The curvature of the energy in N for hard-core bosons on an open chain of four sites

The bonds ⟨ij⟩ are 1–2, 2–3, 3–4. N bosons, at most one to a site, have H = Σ [V nᵢnⱼ − t(bᵢ†bⱼ + bⱼ†bᵢ)]. With E(N) the lowest eigenvalue, is G = E(N + 1) + E(N − 1) − 2E(N) positive?
  (a) N = 2; t = 3 on 2–3 and 1 elsewhere; V = 3
  (b) N = 2; t = 2 on 2–3 and 1 elsewhere; V = 2
  (c) N = 2; t = 3; V = 1

Bounds are rounded outwards (lower ones down, upper ones up). Percentages come from the rounded numbers as printed.

(a) Take N = 1. No off-diagonal element is positive, so by Perron–Frobenius some ground state is nonnegative and has every symmetry. Up to the site permutation (1 4)(2 3), the amplitudes (with their weights) are ψ₁ on 1000 (2), ψ₂ on 0100 (2). The weight w counts the configurations that share an amplitude. H is symmetric for the squared norm Σ wψ², and ⟨H⟩ = Σ wψ(Hψ)/Σ wψ². On the amplitudes, H acts as
  (Hψ)₁ = −ψ₂
  (Hψ)₂ = −ψ₁ − 3ψ₂
For any positive ψ, the lowest level is a weighted average of the entry-by-entry ratios Hψ/ψ, as the overlap of ψ with that nonnegative ground state shows. So the least ratio is a lower bound (Barta), while ⟨H⟩ is an upper bound. ψ = (10, 33) gives Hψ = (−33, −109), with ratios of about −3.3, −3.30. The least gives E(1) ≥ −109/33 ≥ −3.3031, and ⟨H⟩ = (−660 − 7194)/(200 + 2178) = −3927/1189 ≤ −3.3027.

Take N = 2. The amplitudes (with their weights) are ψ₁ on 1100 (2), ψ₂ on 1010 (2), ψ₃ on 1001 (1), ψ₄ on 0110 (1). Now
  (Hψ)₁ = 3ψ₁ − 3ψ₂
  (Hψ)₂ = −3ψ₁ − ψ₃ − ψ₄
  (Hψ)₃ = −2ψ₂
  (Hψ)₄ = −2ψ₂ + 3ψ₄
ψ = (19, 36, 27, 13) gives Hψ = (−51, −97, −72, −33), with ratios of about −2.68, −2.69, −2.67, −2.54. The least gives E(2) ≥ −97/36 ≥ −2.6945, and ⟨H⟩ = (−1938 − 6984 − 1944 − 429)/(722 + 2592 + 729 + 169) = −1255/468 ≤ −2.6816.

Take N = 3. The amplitudes (with their weights) are ψ₁ on 1110 (2), ψ₂ on 1101 (2). Now
  (Hψ)₁ = 6ψ₁ − ψ₂
  (Hψ)₂ = −ψ₁
ψ = (1, 6) gives Hψ = (0, −1), with ratios of about 0, −0.17. The least gives E(3) ≥ −1/6 ≥ −0.1667, and ⟨H⟩ = (−12)/(2 + 72) = −6/37 ≤ −0.1621.

Hence G ≥ −0.1667 − 3.3031 − 2·(−2.6816) = 1.8934 and G ≤ −0.1621 − 3.3027 − 2·(−2.6945) = 1.9242, a range of 1.6% of the uncertified numerical value 1.899. So G > 0, and at any chemical potential μ strictly between 0.6215 and 2.5149, E − μN is lower at N = 2 than at 1 or 3.

(b) Take N = 1. Up to the site permutation (1 4)(2 3), the amplitudes (with their weights) are ψ₁ on 1000 (2), ψ₂ on 0100 (2). Now
  (Hψ)₁ = −ψ₂
  (Hψ)₂ = −ψ₁ − 2ψ₂
ψ = (5, 12) gives Hψ = (−12, −29), with ratios of about −2.4, −2.42. The least gives E(1) ≥ −29/12 ≥ −2.4167, and ⟨H⟩ = (−120 − 696)/(50 + 288) = −408/169 ≤ −2.4142.

Take N = 2. The amplitudes (with their weights) are ψ₁ on 1100 (2), ψ₂ on 1010 (2), ψ₃ on 1001 (1), ψ₄ on 0110 (1). Now
  (Hψ)₁ = 2ψ₁ − 2ψ₂
  (Hψ)₂ = −2ψ₁ − ψ₃ − ψ₄
  (Hψ)₃ = −2ψ₂
  (Hψ)₄ = −2ψ₂ + 2ψ₄
ψ = (15, 32, 28, 15) gives Hψ = (−34, −73, −64, −34), with ratios of about −2.27, −2.28, −2.29, −2.27. The least gives E(2) ≥ −16/7 ≥ −2.2858, and ⟨H⟩ = (−1020 − 4672 − 1792 − 510)/(450 + 2048 + 784 + 225) = −1142/501 ≤ −2.2794.

Take N = 3. The amplitudes (with their weights) are ψ₁ on 1110 (2), ψ₂ on 1101 (2). Now
  (Hψ)₁ = 4ψ₁ − ψ₂
  (Hψ)₂ = −ψ₁
ψ = (9, 38) gives Hψ = (−2, −9), with ratios of about −0.22, −0.24. The least gives E(3) ≥ −9/38 ≥ −0.2369, and ⟨H⟩ = (−36 − 684)/(162 + 2888) = −72/305 ≤ −0.2360.

Hence G ≥ −0.2369 − 2.4167 − 2·(−2.2794) = 1.9052 and G ≤ −0.236 − 2.4142 − 2·(−2.2858) = 1.9214, a range of 0.85% of the numerical value 1.909. So G > 0, and at any chemical potential μ strictly between 0.1373 and 2.0425, E − μN is lower at N = 2 than at 1 or 3.

(c) Take N = 1. Up to the site permutation (1 4)(2 3), the amplitudes (with their weights) are ψ₁ on 1000 (2), ψ₂ on 0100 (2). Now
  (Hψ)₁ = −3ψ₂
  (Hψ)₂ = −3ψ₁ − 3ψ₂
ψ = (13, 21) gives Hψ = (−63, −102), with ratios of about −4.85, −4.86. The least gives E(1) ≥ −34/7 ≥ −4.8572, and ⟨H⟩ = (−1638 − 4284)/(338 + 882) = −2961/610 ≤ −4.8540.

Take N = 2. The amplitudes (with their weights) are ψ₁ on 1100 (2), ψ₂ on 1010 (2), ψ₃ on 1001 (1), ψ₄ on 0110 (1). Now
  (Hψ)₁ = ψ₁ − 3ψ₂
  (Hψ)₂ = −3ψ₁ − 3ψ₃ − 3ψ₄
  (Hψ)₃ = −6ψ₂
  (Hψ)₄ = −6ψ₂ + ψ₄
ψ = (13, 32, 30, 26) gives Hψ = (−83, −207, −192, −166), with ratios of about −6.38, −6.47, −6.4, −6.38. The least gives E(2) ≥ −207/32 ≥ −6.4688, and ⟨H⟩ = (−2158 − 13248 − 5760 − 4316)/(338 + 2048 + 900 + 676) ≤ −6.4316.

Take N = 3. The amplitudes (with their weights) are ψ₁ on 1110 (2), ψ₂ on 1101 (2). Now
  (Hψ)₁ = 2ψ₁ − 3ψ₂
  (Hψ)₂ = −3ψ₁ − 2ψ₂
ψ = (15, 28) gives Hψ = (−54, −101), with ratios of about −3.6, −3.61. The least gives E(3) ≥ −101/28 ≥ −3.6072, and ⟨H⟩ = (−1620 − 5656)/(450 + 1568) = −3638/1009 ≤ −3.6055.

Hence G ≥ −3.6072 − 4.8572 − 2·(−6.4316) = 4.3988 and G ≤ −3.6055 − 4.854 − 2·(−6.4688) = 4.4781, a range of 1.8% of the numerical value 4.404. So G > 0, and at any chemical potential μ strictly between −1.5744 and 2.8244, E − μN is lower at N = 2 than at 1 or 3.